Casimir bounds for Fe₆ as an offset stack of two triangles

All 6 sites are Fe³⁺ (s = 5/2). H = Σ J Sᵢ·Sⱼ over 9 bonds (model values, cm⁻¹):
J = 60 on 1–2, 1–3, 2–3, 2–4, 3–5, 4–5, 4–6, 5–6
J = 40 on 3–4
Bound E₀, the lowest of its 46,656 energies, by splitting H into solvable pieces.

Bounds are rounded outwards (lower ones down, upper ones up). Gaps, the slack and its shares come from the printed numbers.

If H is a sum of pieces, E₀ is at least the sum of their lowest eigenvalues. S(A) sums the spins on the sites A, so S(A)² = Σ s(s+1) + 2Σ Sᵢ·Sⱼ. Two such spins of sizes a and b, coupled to c (written a ⊗ b → c), have S(A)·S(B) = [c(c+1) − a(a+1) − b(b+1)]/2. Images are under (1 6)(2 5)(3 4).

Minimizing each bond, E₀ ≥ −8×60×(5/2)×(5/2 + 1) − 40×(5/2)×(5/2 + 1) = −4550. That would need S₃·S(1,2,4,5) = −4×8.75 = −35, below its minimum −27.5.

A star is a site with some of its neighbours. A linear program shares the couplings among stars:
  20 S₃·S(1,2,4,5) ≥ −20×(5/2)×(10 + 1) = −550; likewise S₄·S(2,3,5,6)
  30 S₂·S(1,3,4) ≥ −30×(5/2)×(15/2 + 1) = −637.5; likewise S₅·S(3,4,6)
  10 S₃·S(1,2,5) ≥ −10×(5/2)×(15/2 + 1) = −212.5; likewise S₄·S(2,5,6)
  30 S₁·S(2,3) ≥ −30×(5/2)×(5 + 1) = −450; likewise S₆·S(4,5)
Pairs in several pieces get their full J: 2×30 = 60 on 1–2; 30 + 20 + 10 = 60 on 1–3, 2–3, 2–4; 2×20 = 40 on 3–4 (and pairs equivalent by symmetry). So E₀ ≥ −2×550 − 2×637.5 − 2×212.5 − 2×450 = −3700. No weights do better: ⟨Sᵢ·Sⱼ⟩ = −7.5 on 1–2, 1–3, 2–4, 3–5, 4–6, 5–6; −6.25 on 2–3, 3–4, 4–5 obeys all such inequalities at this energy. But it makes S(1,2,3)² = 26.25 + 2×(−2×7.5 − 6.25) = −16.25, below its minimum 0.75.

Adding triangles:
  20 S(1,2,3)² ≥ 20×(1/2)×(3/2) = 15; likewise S(4,5,6)²
  20 S₂·S(1,4) ≥ −20×(5/2)×(5 + 1) = −300; likewise S₅·S(3,6)
  10 S(2,3,4)² ≥ 10×(1/2)×(3/2) = 7.5; likewise S(3,4,5)²
  20 S₃·S(1,5) ≥ −20×(5/2)×(5 + 1) = −300; likewise S₄·S(2,6)
Pairs in several pieces get their full J: 40 + 20 = 60 on 1–2, 1–3, 2–3; 3×20 = 60 on 2–4; 2×20 = 40 on 3–4 (and pairs equivalent by symmetry). Subtract the squares' s(s+1) terms, 180×8.75 = 1575. So E₀ ≥ 2×15 − 2×300 + 2×7.5 − 2×300 − 1575 = −2730. Bicliques such as S(1,4)·S(2,3) gain nothing.

S(A)², S(B)² and S(A)·S(B) commute, so mixed pieces are solvable too, bonded or not:
  16 S(1,3)·S(2,5) + 16 S(1,3)² + 3.2 S(2,5)² is least at 3 ⊗ 5 → 2: 16×(−18) + 16×12 + 3.2×30 = 0 [2 images]
  36 S₂·S(1,3,4) + 10 S(1,3,4)² is least at 5/2 ⊗ 9/2 → 2: 36×(−13.75) + 10×24.75 = −247.5 [2 images]
  −13.6 S₁·S(4,5) + 4 S(4,5)² is least at 5/2 ⊗ 4 → 13/2: −13.6×10 + 4×20 = −56 [2 images]
  −6.4 S₂·S(5,6) + 4 S(5,6)² is least at 5/2 ⊗ 2 → 9/2: −6.4×5 + 4×6 = −8 [2 images]
  8 S₃·S(1,5) + 2 S(1,5)² is least at 5/2 ⊗ 5 → 5/2: 8×(−15) + 2×30 = −60 [2 images]
  −6.4 S₁·S₄ ≥ −6.4×(5/2)×(5/2) = −40; likewise S₃·S₆
Pairs in several pieces get their full J: 36 + 16 + 8 = 60 on 1–2, 2–3, 2–4; 32 + 20 + 8 = 60 on 1–3; 20 − 6.4 − 13.6 = 0 on 1–4; 16 + 4 − 6.4 − 13.6 = 0 on 1–5; 2×6.4 − 2×6.4 = 0 on 2–5; 2×20 = 40 on 3–4 (and pairs equivalent by symmetry). Subtract the squares' s(s+1) terms, 176.8×8.75 = 1547. So E₀ ≥ −2×247.5 − 2×56 − 2×8 − 2×60 − 2×40 − 1547 = −2370.

Any state's mean energy bounds E₀ from above. A collinear state with 2, 3, 6 down frustrates 2–3, 4–5 and gives −6×375 − 250 + 2×375 = −1750. In a coupled state Sᵢ acts as gᵢS(A) (projection theorem), with g = 1 at first. Joining A to B adds the energy K times the product S(A)·S(B), where K = Σ J gᵢgⱼ over the bonds between them:
  Align S(1,4) to 5: g = 1/2.
  Align S(3,6) to 5: g = 1/2.
  S(1,4) with S₂, 5 ⊗ 5/2 → 5/2: product (8.75 − 30 − 8.75)/2 = −15, K = 2×60×(1/2) = 60, energy −900; g scales by (30 − 15)/8.75 = 12/7 and −5/7.
  S(1,2,4) with S₅, 5/2 ⊗ 5/2 → 5: product (30 − 8.75 − 8.75)/2 = 6.25, K = 60×(6/7) = 360/7, energy 2250/7; g scales by 1/2 and 1/2.
  S(1,2,4,5) with S(3,6), 5 ⊗ 5 → 0: product (0 − 30 − 30)/2 = −30, K = 2×60×(3/7)×(1/2) + 60×(−5/14)×(1/2) + 40×(3/7)×(1/2) + 2×60×(1/2)×(1/2) = 375/7, energy −11250/7.
So E₀ ≤ −900 + 2250/7 − 11250/7 = −15300/7, with S = 0.

method | certified E₀ | relative gap to −2266.6
9 bonds | ≥ −4550.0 | 101%
+ 32 stars | ≥ −3700.0 | 63%
+ 4 triangles | ≥ −2730.0 | 20%
+ 3 bicliques | ≥ −2730.0 | 20%
12 pieces as above | ≥ −2370.0 | 4.6%
SDP, ⟨O†O⟩ ≥ 0 for O linear in the spins (9 moments, <0.1 s) | ≥ −2592.4 | 14%
SDP, O quadratic (75 moments, <0.1 s) | ≥ −2290.1 | 1.0%
collinear | ≤ −1750.0 | 23%
coupled | ≤ −2185.7 | 3.6%
diagonalization (blocks ≤ 609, 0.4 s) | −2266.7 to −2266.6 | 0

Uncertified ⟨Sᵢ·Sⱼ⟩, averaged over images, in the ground state (coupled state in brackets): −6.24 (−7.50) on 1–2, −5.46 (−6.43) on 1–3, 1.06 (5.36) on 2–3, −7.35 (−7.50) on 2–4, −2.70 (−6.43) on 3–4. The last split's slack, −2266.6 + 2370 = 103.4, divides among its pieces by how far their means in that state (from unrounded correlations) exceed their minima:
piece | mean | minimum | share with images
16 S(1,3)·S(2,5) + 16 S(1,3)² + 3.2 S(2,5)² | 15.5 | 0 | 30%
−13.6 S₁·S(4,5) + 4 S(4,5)² | −42.3 | −56 | 26%
36 S₂·S(1,3,4) + 10 S(1,3,4)² | −237.7 | −247.5 | 19%
8 S₃·S(1,5) + 2 S(1,5)² | −54.8 | −60 | 10%
−6.4 S₂·S(5,6) + 4 S(5,6)² | −4.1 | −8 | 8%
−6.4 S₁·S₄ | −36.5 | −40 | 7%

Diagonalization finds S = 0 for the ground state. It puts other total spins, led by 1, above −2232.1, so at least 34.5 cm⁻¹ higher.